A moment bootstrap for the Hubbard model on the staggered dimer ladder at n = 1

Spin-½ electrons move on an infinite one-dimensional lattice with sites A, B, C and D in each cell. Each cell's bonds, with the far end's cell offset in brackets, are of three types:
  α (strong legs): A–B, D–C(1), with t = 1
  β (weak legs): C–D, B–A(1), with t = 0.3
  γ (rungs): A–C, B–D, with t = 1
Each site has three bonds.

  H = −Σ_bonds t T_ij + Σ_sites (U/2) q_i²,

with T_ij = Σ_σ (c†_iσ c_jσ + h.c.) and q_i = n_i − 1. Here U = 16. There is n = 1 electron per site, and e is the ground-state energy per site. Which families of operators raise the lower bound on e most?

Bounds on e are rounded outwards (lower ones down, upper ones up). Gaps and percentages come from the rounded bounds.

For any operators O_a, the matrix ⟨O_a† O_b⟩ is positive semidefinite. The expectation values (moments) of a ground state averaged over the symmetries of H, particle–hole included, obey this. So the least energy of all symmetric moments that do, and that have the given density, is a lower bound, which a sum of squares certifies. Sites are named by position, so B1 is site B of cell 1. The equation of motion
  [c↑(A1), H] = −0.3 c↑(B0) + 16(n↓(A1) − ½) c↑(A1) − [c↑(B1) + c↑(C1)]
suggests which O to try.

Positive density matrices on single bonds, kept throughout, give e ≥ −0.61411. At that optimum the amplitudes g = ⟨c†_i↑ c_j↑⟩ around a site have Σg² = 3 × 0.249² ≈ 0.186, within Pauli's limit ⟨n↑⟩(1 − ⟨n↑⟩) = 0.500 × 0.500 ≈ 0.250. Operators are taken from windows: those of radius 0 to 4, counted in bonds, around the sites B0 A1 hold 2, 6, 10, 14 and 18 sites. Taking as O every c_i and c†_i in the largest window gives −0.61244. That optimum has Σg² = 3 × 0.237² ≈ 0.169. The site is empty, spin up, spin down or doubly occupied with probabilities 0.030, 0.470, 0.470 and 0.030, for which Cauchy–Schwarz allows 0.470(√0.030 + √0.030)² ≈ 0.056, so no state has these moments. Adding b_iσ = (2n_i,−σ − 1)c_iσ gives −0.24756. With windows of radius 0, 1, 2, 3 and 4 this bound is −0.61411, −0.25090, −0.24759, −0.24756 and −0.24756.

Upper bounds come from trial states. Uncorrelated sites, filled at random so as to minimize just the on-site terms, have energy 0. A Hartree–Fock state (local spins up to 0.49, hardly any net spin) gives e ≤ −0.12976. Matrix-product states of bond dimension 16, 40 and 100 give e ≤ −0.17355, −0.17410 and −0.17419. A gap is the distance from a lower bound to −0.17419, relative to the energy 0.17419 gained over the uncorrelated sites.

Each round now tries every remaining family and keeps the best. One-site operators fill the window of radius 3, and the others that of radius 2, which has 12 bonds. Here a pair i, j is a bond; a triple i, j, k is any three connected sites; l is two bonds from i; S is the spin. Adjoints and all spin components are included. The 4-site ρ is the density matrix of the sites A0 B0 C0 D0. A ground state also has ⟨[H, O]⟩ = 0, which is tried for number-conserving O of low degree whose equation needs no new moments. Trials above a size limit were skipped. Each entry is the rise of the rounded lower bound, in percent of the distance 0.07337 from −0.24756 to the upper bound, and 0 stands for anything under 0.05.
family | new moments at first | round 1 | round 2 | round 3 | round 4
{n_i, n_i², S_i, c†_i c_j} | 150 | 0 | 0 | 0 | 0
{c_i c_i, c_i c_j} | 56 | 0 | 0 | 0 | 0
q_i c_j | 104 | 13.9 | 0.2 | 0.2 | 0.1
S_i c_j | 137 | 76.8 | kept | kept | kept
c†_i c_j c_j | 101 | 1.9 | 0.2 | 0.3 | 0.2
S_i S_j | 53 | 0 | 0.4 | 1.3 | 0
S_i b_j | 137 | 76.5 | 7.9 | kept | kept
c†_i c_j c_k | 1176 | 5.7 | not tried | not tried | not tried
q_i q_j c_k | 547 | 0 | 0 | 0.1 | 0.2
c_i c_l | 62 | 0 | 0 | 0 | 0
4-site ρ | 260 | 37.0 | 6.1 | 4.4 | kept
⟨[H, O]⟩ = 0 | 0 | 0 | 0.8 | 0.1 | 0
Once S_i b_j is in, the gain from S_i S_j grows from 0.4% to 1.3%. Once S_i c_j is in, the gain from ⟨[H, O]⟩ = 0 grows from 0% to 0.8%. Most of what S_i b_j offered in round 1 is also supplied by S_i c_j. Most of what 4-site ρ offered in round 1 is also supplied by S_i c_j.

In the ladder each row adds to those above it. The last columns are some uncertified means at one optimum. Sums and limits use their unrounded values.
added | moments | largest matrix | seconds for this solve alone | lower bound | gap | q_i² | T_ij on α | T_ij on β | T_ij on γ | S_i·S_j on β | Σg² | its Cauchy–Schwarz limit
bonds only | 19 | 4 | <0.1 | −0.61411 | 253% | 0.067 | 0.997 | 0.997 | 0.997 | −0.700 | 0.186 | 0.062
c_i | 33 | 18 | <0.1 | −0.61244 | 252% | 0.060 | 0.950 | 0.950 | 0.950 | −0.705 | 0.169 | 0.056
b_i | 63 | 36 | <0.1 | −0.24756 | 42% | 0.028 | 0.455 | 0.122 | 0.450 | −0.370 | 0.027 | 0.027
S_i c_j | 200 | 60 | <0.1 | −0.19118 | 9.8% | 0.023 | 0.365 | 0.063 | 0.368 | −0.150 | 0.017 | 0.023
S_i b_j | 424 | 84 | 0.3 | −0.18540 | 6.4% | 0.022 | 0.355 | 0.068 | 0.351 | −0.193 | 0.016 | 0.022
4-site ρ | 649 | 84 | 0.6 | −0.18214 | 4.6% | 0.022 | 0.348 | 0.069 | 0.344 | −0.251 | 0.015 | 0.021
q_i q_j c_k | 1398 | 144 | 3 | −0.18199 | 4.5% | 0.022 | 0.348 | 0.068 | 0.344 | −0.250 | 0.015 | 0.021
A spin with three neighbours has Σ_j S_i·S_j ≥ −1.25. In the row 'b_i', a site holds a spin with probability 0.972, which allows −1.215, yet the sum is −1.476. The later rows respect this to 0.01.

From the bound −0.18199 after round 4, leaving out b_i costs 0.03132; c_i costs 0.03129; S_i c_j costs 0.00480; S_i b_j costs 0.00462; 4-site ρ costs 0.00331; q_i q_j c_k costs 0.00015.

The gap 0.00780 of the best bound splits among the terms of H by the difference of their uncertified means:
term | coefficient per site | mean in the bound | in the best trial state | part of the gap
q_i² | 8 | 0.02176 | 0.02085 | −0.00728
T_ij on α bonds | −0.5 | 0.34774 | 0.31696 | 0.01539
T_ij on β bonds | −0.15 | 0.06849 | 0.05638 | 0.00182
T_ij on γ bonds | −0.5 | 0.34379 | 0.34812 | −0.00217
These approximate parts add up to 0.00776.

Result: −0.18199 ≤ e ≤ −0.17419, a gap of 4.5%. The best mean-field energy found, −0.12976, is too high by 0.04443 to 0.05223.